Casimir bounds for a Heisenberg magnet in a field on a graph of eight sites and ten bonds

Site i has spin sᵢ and spin vector Sᵢ (ħ = 1). Enclose the lowest eigenvalue E₀ of
  (a) H = S₁·S₂ + 3S₁·S₃ + 3S₂·S₄ + 3S₃·S₅ + 2S₃·S₆ + 2S₃·S₇ + 2S₄·S₆ + 2S₄·S₇ + 3S₄·S₈ + S₅·S₈ − 4Σᵢ Sᵢᶻ, with all spins 1
  (b) H = 2S₁·S₂ + S₁·S₃ + S₂·S₄ + S₃·S₅ + 3S₃·S₆ + 3S₃·S₇ + 3S₄·S₆ + 3S₄·S₇ + S₄·S₈ + 2S₅·S₈ − 10Σᵢ Sᵢᶻ, with spin 2 on sites 1, 2, 5 and 8; 1 on sites 3, 4, 6 and 7

Bounds are rounded outwards (lower ones down, upper ones up). Percentages come from the rounded numbers as printed.

(a) Giving each term its own lowest eigenvalue, E₀ ≥ −76. Larger blocks can do better, and the addition of angular momenta solves some of them.

If the spins of two groups of sites add up to p ≥ q, the scalar product of their spin vectors is at least −q(p + 1). Two groups of sites whose spins add up to p and q have, at total spin S, a scalar product of at least [S(S+1) − p(p+1) − q(q+1)]/2. When a block's field μ equals one of its allowed values of S, S(S+1)/2 − μS is least there. Allowing single bonds to take shares of the field, write H as the sum of the left sides in
  −S₁·S₂ ≥ −1
  −S₅·S₈ ≥ −1
  2[S₁·S₂ − 2(S₁ + S₂)ᶻ] ≥ 2[(6 − 2·2)/2 − 4] = −6
  3S₁·S₃ ≥ −3·1·2 = −6
  3S₂·S₄ ≥ −6
  3S₃·S₅ ≥ −6
  2[S₃·S₆ − (S₃ + S₆)ᶻ] ≥ 2[(2 − 2·2)/2 − 1] = −4
  2[S₃·S₇ − (S₃ + S₇)ᶻ] ≥ −4
  2[S₄·S₆ − (S₄ + S₆)ᶻ] ≥ −4
  2[S₄·S₇ − (S₄ + S₇)ᶻ] ≥ −4
  3S₄·S₈ ≥ −6
  2[S₅·S₈ − 2(S₅ + S₈)ᶻ] ≥ −6
The shared terms add up: −1 + 2 = 1 for S₁·S₂, S₅·S₈; −2·2 = −4 for S₁ᶻ, S₂ᶻ, S₅ᶻ, S₈ᶻ; −2 − 2 = −4 for S₃ᶻ, S₆ᶻ, S₇ᶻ, S₄ᶻ. So E₀ ≥ −54.

Allowing stars (a site with some of its neighbours), write H as the sum of the left sides in
  S₁·S₂ − 2(S₁ + S₂)ᶻ ≥ (6 − 2·2)/2 − 4 = −3
  S₅·S₈ − 2(S₅ + S₈)ᶻ ≥ −3
  S₃·(S₁ + S₅) ≥ −1·3 = −3
  S₃·(S₁ + S₅) − 2(S₁ + S₃ + S₅)ᶻ ≥ (6 − 2 − 6)/2 − 4 = −5
  S₃·(S₆ + S₇) − 2(S₃ + S₆ + S₇)ᶻ ≥ −5
  S₃·(S₁ + S₅ + S₆ + S₇) ≥ −1·5 = −5
  S₄·(S₂ + S₈) ≥ −3
  S₄·(S₂ + S₈) − 2(S₂ + S₄ + S₈)ᶻ ≥ −5
  S₄·(S₆ + S₇) − 2(S₄ + S₆ + S₇)ᶻ ≥ −5
  S₄·(S₂ + S₆ + S₇ + S₈) ≥ −5
Here −1·2 − 1·2 = −4 for S₁ᶻ, S₂ᶻ, S₅ᶻ, S₈ᶻ, S₃ᶻ, S₆ᶻ, S₇ᶻ, S₄ᶻ; 1 + 1 + 1 = 3 for S₁·S₃, S₃·S₅, S₂·S₄, S₄·S₈; 1 + 1 = 2 for S₃·S₆, S₃·S₇, S₄·S₆, S₄·S₇. So E₀ ≥ −42. Allowing bipartite blocks (two groups with every bond between them) gains nothing.

For an upper bound, take the state with
  S₁ + S₅ (spin 2) and S₃ coupled to spin 1 up, with scalar product −3 and ⟨S₁ᶻ⟩ = ⟨S₅ᶻ⟩ = 3/4, ⟨S₃ᶻ⟩ = −1/2
  S₆ + S₇ + S₈ (spin 3) and S₄ coupled to spin 2 up, with scalar product −4 and ⟨S₄ᶻ⟩ = −2/3, ⟨S₆ᶻ⟩ = ⟨S₇ᶻ⟩ = ⟨S₈ᶻ⟩ = 8/9
  S₂ᶻ = 1
In a group of sites at its largest spin p, Sᵢ acts as sᵢ/p times the group's spin, and an inner bond gives sᵢsⱼ. The moments follow from a rule: if spins p and q are coupled to total spin S with Sᶻ = S, the first has the mean z component [S(S+1) + p(p+1) − q(q+1)]/(2S + 2). A bond between separate factors of the state gives ⟨Sᵢᶻ⟩⟨Sⱼᶻ⟩. This gives ⟨H⟩ = 3/4 + 3·(−3/2) + 3·(−2/3) + 3·(−3/2) + 2·(−1/2)·(8/9) + 2·(−1/2)·(8/9) + 2·(−4/3) + 2·(−4/3) + 3·(−4/3) + (3/4)·(8/9) − 4·4 = −1321/36 ≤ −36.6944.

Hence −42 ≤ E₀ ≤ −36.6944, a gap of 14% of the trial energy's depth below the spectrum's mean (at 0). Numerically (uncertified) E₀ ≈ −39.3959, so the upper bound has 51% of the slack.

(b) Term by term, E₀ ≥ −180.

Allowing single bonds to take shares of the field, write H as the sum of the left sides in
  4(−S₆ᶻ) ≥ −4
  4(−S₇ᶻ) ≥ −4
  2[S₁·S₂ − 4(S₁ + S₂)ᶻ] ≥ 2[(20 − 2·6)/2 − 16] = −24
  S₁·S₃ − 2(S₁ + S₃)ᶻ ≥ (6 − 6 − 2)/2 − 4 = −5
  S₂·S₄ − 2(S₂ + S₄)ᶻ ≥ −5
  S₃·S₅ − 2(S₃ + S₅)ᶻ ≥ −5
  3[S₃·S₆ − (S₃ + S₆)ᶻ] ≥ 3[(2 − 2·2)/2 − 1] = −6
  3[S₃·S₇ − (S₃ + S₇)ᶻ] ≥ −6
  3[S₄·S₆ − (S₄ + S₆)ᶻ] ≥ −6
  3[S₄·S₇ − (S₄ + S₇)ᶻ] ≥ −6
  S₄·S₈ − 2(S₄ + S₈)ᶻ ≥ −5
  2[S₅·S₈ − 4(S₅ + S₈)ᶻ] ≥ −24
Here −4 − 3 − 3 = −10 for S₆ᶻ, S₇ᶻ; −2·4 − 1·2 = −10 for S₁ᶻ, S₂ᶻ; −1·2 − 1·2 − 3 − 3 = −10 for S₃ᶻ; −1·2 − 3 − 3 − 1·2 = −10 for S₄ᶻ; −1·2 − 2·4 = −10 for S₅ᶻ, S₈ᶻ. So E₀ ≥ −100.

Allowing stars, write H as the sum of the left sides in
  2[S₁·S₂ − 4(S₁ + S₂)ᶻ] ≥ −24
  S₁·S₃ − 2(S₁ + S₃)ᶻ ≥ −5
  S₂·S₄ − 2(S₂ + S₄)ᶻ ≥ −5
  S₃·S₅ − 2(S₃ + S₅)ᶻ ≥ −5
  2[S₄·S₆ − (S₄ + S₆)ᶻ] ≥ −4
  2[S₄·S₇ − (S₄ + S₇)ᶻ] ≥ −4
  S₄·S₈ − 2(S₄ + S₈)ᶻ ≥ −5
  2[S₅·S₈ − 4(S₅ + S₈)ᶻ] ≥ −24
  3[S₃·(S₆ + S₇) − 2(S₃ + S₆ + S₇)ᶻ] ≥ 3[(6 − 2 − 6)/2 − 4] = −15
  S₄·(S₆ + S₇) − 2(S₄ + S₆ + S₇)ᶻ ≥ −5
Here −2·4 − 1·2 = −10 for S₁ᶻ, S₂ᶻ; −1·2 − 1·2 − 3·2 = −10 for S₃ᶻ; −1·2 − 2 − 2 − 1·2 − 1·2 = −10 for S₄ᶻ; −1·2 − 2·4 = −10 for S₅ᶻ, S₈ᶻ; 2 + 1 = 3 for S₄·S₆, S₄·S₇; −2 − 3·2 − 1·2 = −10 for S₆ᶻ, S₇ᶻ. So E₀ ≥ −96.

Allowing bipartite blocks, write H as the sum of the left sides in
  2[S₁·S₂ − 4(S₁ + S₂)ᶻ] ≥ −24
  S₁·S₃ − 2(S₁ + S₃)ᶻ ≥ −5
  S₂·S₄ − 2(S₂ + S₄)ᶻ ≥ −5
  S₃·S₅ − 2(S₃ + S₅)ᶻ ≥ −5
  S₄·S₈ − 2(S₄ + S₈)ᶻ ≥ −5
  2[S₅·S₈ − 4(S₅ + S₈)ᶻ] ≥ −24
  2[S₃·(S₆ + S₇) − 2(S₃ + S₆ + S₇)ᶻ] ≥ 2[(6 − 2 − 6)/2 − 4] = −10
  2[S₄·(S₆ + S₇) − 2(S₄ + S₆ + S₇)ᶻ] ≥ −10
  (S₃ + S₄)·(S₆ + S₇) − 2(S₃ + S₄ + S₆ + S₇)ᶻ ≥ (6 − 2·6)/2 − 4 = −7
Here −2·4 − 1·2 = −10 for S₁ᶻ, S₂ᶻ; −1·2 − 1·2 − 2·2 − 1·2 = −10 for S₃ᶻ, S₄ᶻ; −1·2 − 2·4 = −10 for S₅ᶻ, S₈ᶻ; 2 + 1 = 3 for S₃·S₆, S₃·S₇, S₄·S₆, S₄·S₇; −2·2 − 2·2 − 1·2 = −10 for S₆ᶻ, S₇ᶻ. So E₀ ≥ −95.

For an upper bound, take the state with
  S₆ + S₇ (spin 2) and S₃ + S₄ (spin 2) coupled to spin 2 up, with scalar product −3 and ⟨S₃ᶻ⟩ = ⟨S₄ᶻ⟩ = ⟨S₆ᶻ⟩ = ⟨S₇ᶻ⟩ = 1/2
  S₁ᶻ = S₂ᶻ = S₅ᶻ = S₈ᶻ = 2
This gives ⟨H⟩ = 2·4 + 2·(1/2) + 2·(1/2) + (1/2)·2 + 3·(−3/4) + 3·(−3/4) + 3·(−3/4) + 3·(−3/4) + (1/2)·2 + 2·2·2 − 10·10 = −89.

Hence −95 ≤ E₀ ≤ −89, a gap of 6.7% of the trial energy's depth below the spectrum's mean (at 0).